The form factor and inner probability of hydrogen with Debye screening, for l = 0

One particle moves in the 3D continuum with H = −½∇² + V, where V = −exp(−2r/5)/r. Its lowest state with angular momentum l = 0 is ψ, with energy E₀. Enclose the form factor F = ⟨sin(qr)/(qr)⟩ at q = 1 and the inner probability P that r < 3/2, using trial functions that are exp(−κr) times a polynomial of n terms. Bounds are rounded outwards. Widths are taken from the printed bounds; other table entries, intermediate steps and diagnostics use unrounded values.

The bound τ is rounded up, except where it multiplies another number. The table's energies E are rounded up too.

The exponential is at most 1, so V ≥ −1/r, and the second l = 0 level is at least that Coulomb problem's, β = −1/8.

Take the radial trial function φ = (1 + r/50)g, with g = exp(−r). Averages over the density g²r² are [rᵏ exp(−μr)] = 4(k + 2)!/(2 + μ)^(k + 3). Hφ = hg, with h = 49/(50r) − 23/50 − r/100 + (−1/r − 1/50) exp(−2r/5). The squared norm is 1 + 3/50 + 3/2500 = 2653/2500, while [(1 + r/50)h] = 49/50 − 1101/2500 − 18/625 − 3/5000 − 25/36 − 5/216 − 1/3456 = −149531/720000 ≈ −0.207682 and [h²] ≈ 0.0419369. So E ≈ −0.19570, which before rounding leaves the variance σ² ≈ 0.0012180. By Temple and Eckart, φ's angle to ψ has tan θ ≤ τ = σ/(β − E) = 0.034900/0.070705 ≈ 0.49361.

Expanding ⟨ψ|A|φ⟩ about either state shows that their means differ by at most τ(Δ + Δ_ψ), where Δ and Δ_ψ are the standard deviations of A in φ and ψ. For A = sin(r)/(r), φ has ⟨A⟩ = 1044576/1658125 ≈ 0.6300 and ⟨A²⟩ = 10405/21224, so Δ = 0.3056. The gap limits ψ's spread: Aψ's excited part has the energy ½⟨A′²⟩, so Δ_ψ² ≤ ⟨A′²⟩/(2(β − E)) ≤ 1.330², as |A′| ≤ 1/2. So ⟨A⟩ ≤ 0.6300 + 0.4936×(0.3056 + 1.330) ≈ 1.438, and likewise ⟨A⟩ ≥ −0.178. Trivially, also ⟨A⟩ ≤ 1.

In φ, P = 1 − (185993/21224) exp(−3) ≈ 0.5637 = sin²(0.8493). A projector's angle changes by at most θ ≤ 0.4586, so P lies in [0.145, 0.933].

Each row takes the round κ with the least τ, in a range set by a numerical estimate of ⟨r⟩, with round coefficients up to n = 2 and Ritz vectors beyond, all evaluated in exact rationals. The times leave out the search:
n | κ | ms | E | σ | τ | F in φ | in ψ | P in φ | in ψ
1 | 1 | 0.5 | −0.194444 | 0.0433 | 0.624 | 0.6400 | [−0.39, 1.00] | 0.5768 | [0.090, 0.978]
2 | 1 | 0.7 | −0.195704 | 0.0349 | 0.494 | 0.6300 | [−0.18, 1.00] | 0.5637 | [0.145, 0.933]
3 | 1 | 2 | −0.198362 | 0.00369 | 0.0503 | 0.5791 | [0.496, 0.662] | 0.5077 | [0.457, 0.558]
4 | no smaller τ found | – | – | – | – | – | – | – | –
6 | 1 | 4 | −0.198376 | 0.000424 | 0.00578 | 0.5789 | [0.569, 0.589] | 0.5079 | [0.502, 0.514]
8 | 1 | 8 | −0.198376 | 3.95×10⁻⁵ | 0.000538 | 0.5789 | [0.5780, 0.5799] | 0.5079 | [0.5073, 0.5085]
12 | 1 | 17 | −0.198376 | 5.85×10⁻⁷ | 7.97×10⁻⁶ | 0.578923 | [0.578909, 0.578936] | 0.507877 | [0.507869, 0.507886]

The last intervals are 0.0047% and 0.0033% of their middles wide. Finite differences (uncertified) give F = 0.5789 and P = 0.5079, and the rest of the spectrum from 0, so β keeps 37% of the gap. The worked φ's true tan θ is 0.090, against 0.50. For F, the true Δ_ψ is 0.336, against the last row's bound of 1.31.